Sums of squares for the gap of a spin-1 chain with dilute antiferromagnetic order

On an infinite chain with the spin-1 states |+⟩, |0⟩, |−⟩, Ω has amplitudes ⋯A(s₁)A(s₂)⋯, where
A(+) = [[0,−2], [0,0]]
A(0) = [[1,0], [0,1]]
A(−) = [[0,0], [−1,0]]
In H = Σhᵢ, each h projects 2 adjacent sites on the kernel of their density matrix in Ω. Bound the bulk gap Δ.

All bounds are rounded outwards (lower ones down, upper ones up). The percentage width comes from the printed bounds, as does the percentage after “at least”, which is rounded down.

The entries of A(s₁)A(s₂) give the 2-site states that occur in Ω:
(1,1): 2|+−⟩ + |00⟩
(1,2): −2|+0⟩ − 2|0+⟩
(2,1): −|0−⟩ − |−0⟩
(2,2): |00⟩ + 2|−+⟩
They span 4 of 9 dimensions. Products of length 2 span all 2×2 matrices and 3 sites have exactly 4 zero-energy states. So on any longer stretch those differ only by their end indices, and Ω is the infinite chain's only one. The range of h, split into the parts P that it does not mix, is the orthogonal complement, spanned by these orthogonal vectors (squared norms in brackets):
P₁: φ₁ = |++⟩ (1)
P₂: φ₂ = |−−⟩ (1)
P₃: φ₃ = |+0⟩ − |0+⟩ (2)
P₄: φ₄ = |+−⟩ − 2|00⟩ + |−+⟩ (6)
P₅: φ₅ = |0−⟩ − |−0⟩ (2)

The transfer map E(X) = ΣA(s)XA(s)ᵀ is [[1,4], [1,1]] on X₁₁,X₂₂ and 1 on X₁₂ (likewise transposed). From (x + 1)(x − 1)²(x − 3) = 0 its top eigenvalue is λ = 3, with left eigenvector L = diag(1, 2) and right R = diag(2, 1). The next in modulus is 1, so the correlation length is 0.910.

Upper bound. Superpose, with phases zˣ = e^(ikx), the states in which site x has B in place of A, where B(+) = 2e₁₁, B(0) = −e₂₁, B(−) = 0 in matrix units eᵢⱼ. A term of H feels only the copies with B under it, and each φ with N ≠ 0 contributes:
φ | N = ⟨φ|BA + zAB⟩ | tr(N†LNR)/‖φ‖²
φ₁ | −4e₁₂ | 16
φ₃ | 2e₁₁ − 2e₂₂ | 8
φ₄ | 2e₂₁ | 8/3
The sum 80/3, over λ²tr(LR) = 36, is the energy per site: 20/27 at k = 0. Copies 0,1,2,3 sites apart overlap by 1, 1/3, 1/9, 1/27, and the Fourier sum of all overlaps is the squared norm per site, 2. So Δ ≤ 10/27. The single mode Σₓe^(ikx)(Oₓ − ⟨O⟩)Ω with O = Sᶻ and k = π gives 10/27. Optimizing B on 1, 2, 3, 4, 5 sites (8, 24, 72, 216, 648 parameters, 2 s) gives Δ ≤ 10/27, 0.35064, 0.35017, 0.35013, 0.35013 at k = 0.

A short certificate, checked exactly, is M = 0.5{h₁,h₂} + 0.5{h₂,h₃} + {h₁,h₃} + 0.17h₁ + 0.38h₂ + 0.17h₃ ≥ 0, with h² = h. The anticommutators have total weight 1 at each distance up to 2, as in H², and farther terms commute and have products ≥ 0. So the translates of M add up to at most H² − 0.28H, and Δ ≥ 0.28.

Lower bounds. Let εₘ be the least nonzero level of m consecutive terms with open ends. Terms more than 1 apart commute, so their products are ≥ 0, and ‖h‖ ≤ 1. Squaring the block and adding its translates, as Knabe did, then gives Δ ≥ (mεₘ − 1)/(m − 1). Gosset and Mozgunov's weights j(m + 1 − j) on the terms give (28/27)(ε₆ − 3/28) at m = 6. More flexibly, a semidefinite program makes Σᵢⱼhᵢhⱼ/(m − |i − j|) − γΣhᵢ/m + Y⊗1 − 1⊗Y ≥ 0 on the block, where Y acts on the excited states of m − 1 terms, within each class of strings that they connect. Over all translates Y cancels and only distant products are missing, so H² ≥ γH and Δ ≥ γ.
m | largest matrix | εₘ ≥ | Knabe | Gosset–Mozgunov | unknowns in Y | γ | seconds
2 | 7 | 1/2 | none | none | 5 | none | 0.02
3 | 19 | 0.4489 | 0.173 | 0.206 | 59 | 0.293 | 0.06
4 | 51 | 0.4132 | 0.2176 | 0.253 | 525 | 0.3480 | 0.3
5 | 141 | 0.3984 | 0.248 | 0.2795 | 4407 | 0.34976 | 19
6 | 393 | 0.3865 | 0.2638 | 0.289 | – | not run | 0.4

What mattered at m = 4. Each version of that inequality is limited by a worst block state (uncertified), whose products at distance 0, 1, … add up to about the best γ, in units of its energy. With Y = 0 it has 16, 34, 34, 16% of its energy on successive terms (averaged over degenerate states), whereas Y forces equal shares.
version | % of its energy in the leading parts of h | products by distance | γ
Y = 0 | P₁: 20, P₂: 20, P₃: 20, P₄: 20, the rest: 20 | 1.000, −0.814, 0.056, 0.0003 | 0.242
no products beyond distance 1 | P₁: 20, P₂: 20, P₃: 20, P₄: 20, the rest: 20 | 1.000, −0.808 | 0.192
full | P₁: 20, P₂: 20, P₃: 20, P₄: 20, the rest: 20 | 1.000, −0.711, 0.058, 0.001 | 0.3480
The best trial state puts 28.8, 28.8, 15.6, 11.2, 15.6% of its energy in P₁, P₂, P₃, P₄, P₅ (averaged over 2 degenerate ones).

So 0.34976 ≤ Δ ≤ 0.35013, a width of 0.11% of the upper bound. The level ε₆ exceeds Δ by at least 10%. A ring of 9 sites has gap 0.350 (uncertified).